Building the Kantorovich potential of three electrons on 8 sites of a square lattice

A finite lattice model has three electrons, at most one per site. The sites are A (0,0), B (1,0), C (2,0), D (1,1), E (2,1), F (2,2), G (3,2), H (2,3):

  A B C
    D E
      F G
      H

The Coulomb pair energy 60/r is rounded to w = 60, 42, 30, 27, 21, 20, 19, 17 at squared distances r² = 1, 2, 4, 5, 8, 9, 10, 13. The mean occupations are ρ = A 0.5, B 0.3, C 0.2, D 0.5, E 0.3, F 0.4, G 0.2, H 0.6. A plan is a mixture of configurations (lists of occupied sites) with these means, and V is the least mean repulsion of any plan. No quantum state with these occupations has less.

The pair energies are
   B  C  D  E  F  G  H
A 60 30 42 27 21 17 17
B    60 60 42 27 21 19
C       42 60 30 27 20
D          60 42 27 27
E             60 42 30
F                60 60
G                   42

Given any potential u on the sites, call a configuration's repulsion minus its sum of u its net energy. If c is the lowest of the 56 net energies, averaging gives V ≥ c + Σ u_i ρ_i. Start from u = 0. The lowest configuration is ACH, so V ≥ c = 30 + 17 + 20 = 67.

If every lowest configuration has at most k electrons in a set S, but ρ(S) > k, raising u on S by δ gains δ(ρ(S) − k), until a fuller configuration ties. Each step scans many sets for an S with a large gain. It lists the configurations that are lowest, then one that ties with them soonest and its present net energy. A site written twice counts double, and is raised by 2δ.
1. S = BDF has ρ = 1.2 but gets none from ACH. ACF has 1 there, at 81, so δ = 14. Now u = (0, 14, 0, 14, 0, 14, 0, 0), c = 67, V ≥ 83.8.
2. S = BDEF has ρ = 1.5 but gets at most 1 from ACF, ACH. ADF has 2 there, at 105 − 14 − 14 = 77, so δ = 10. Now u = (0, 24, 0, 24, 10, 24, 0, 0), c = 57, V ≥ 88.8.
3. S = CDEFGH has ρ = 2.2 but gets 2 from ACF, ADF, BDF, BEH. CDH has 3 there, at 89 − 24 = 65, so δ = 8. Now u = (0, 24, 8, 32, 18, 32, 8, 8), c = 41, V ≥ 90.4.
4. S = AH has ρ = 1.1 but gets at most 1 from ACF, ADF, BDF, BEH, CDH. ADH has 2 there, at 86 − 32 − 8 = 46, so δ = 5. Now u = (5, 24, 8, 32, 18, 32, 8, 13), c = 36, V ≥ 90.9.
5. S = G has ρ = 0.2 but gets none from ACF, ADF, ADH, BEH, CDH. BGH has 1 there, at 82 − 24 − 8 − 13 = 37, so δ = 1. Now u = (5, 24, 8, 32, 18, 32, 9, 13), c = 36, V ≥ 91.1.
6. S = CDEEFFGGH has ρ = 3.1 but gets at most 3 from ACF, ADF, ADH, BEH, BGH, CDH. CDF has 4 there, at 114 − 8 − 32 − 32 = 42, so δ = 6. Now u = (5, 24, 14, 38, 30, 44, 21, 19), c = 18, V ≥ 91.7.
7. S = AH has ρ = 1.1 but gets at most 1 from ACF, ADF, BEH, BGH, CDF, CDH, DGH. AEH has 2 there, at 74 − 5 − 30 − 19 = 20, so δ = 2. Now u = (7, 24, 14, 38, 30, 44, 21, 21), c = 16, V ≥ 91.9.

The lowest configurations can now be mixed into ρ, and such a plan attains the bound:
probability | configuration | repulsion | sum of u
0.3 | ADF | 42 + 21 + 42 = 105 | 89
0.2 | BEH | 42 + 19 + 30 = 91 | 75
0.1 | ACF | 30 + 21 + 30 = 81 | 65
0.1 | AEH | 27 + 17 + 30 = 74 | 58
0.1 | BGH | 21 + 19 + 42 = 82 | 66
0.1 | CDH | 42 + 20 + 27 = 89 | 73
0.1 | DGH | 27 + 27 + 42 = 96 | 80
Hence V = 0.3·105 + 0.2·91 + 0.1·81 + 0.1·74 + 0.1·82 + 0.1·89 + 0.1·96 = 91.9, which is 51.19 below the mean field, Σ_{i<j} w_ij ρ_i ρ_j = 143.09. Relative to that 51.19, the gap was 49% initially, 6.1% after step 2, 2.0% after step 4 and 0.39% after step 6.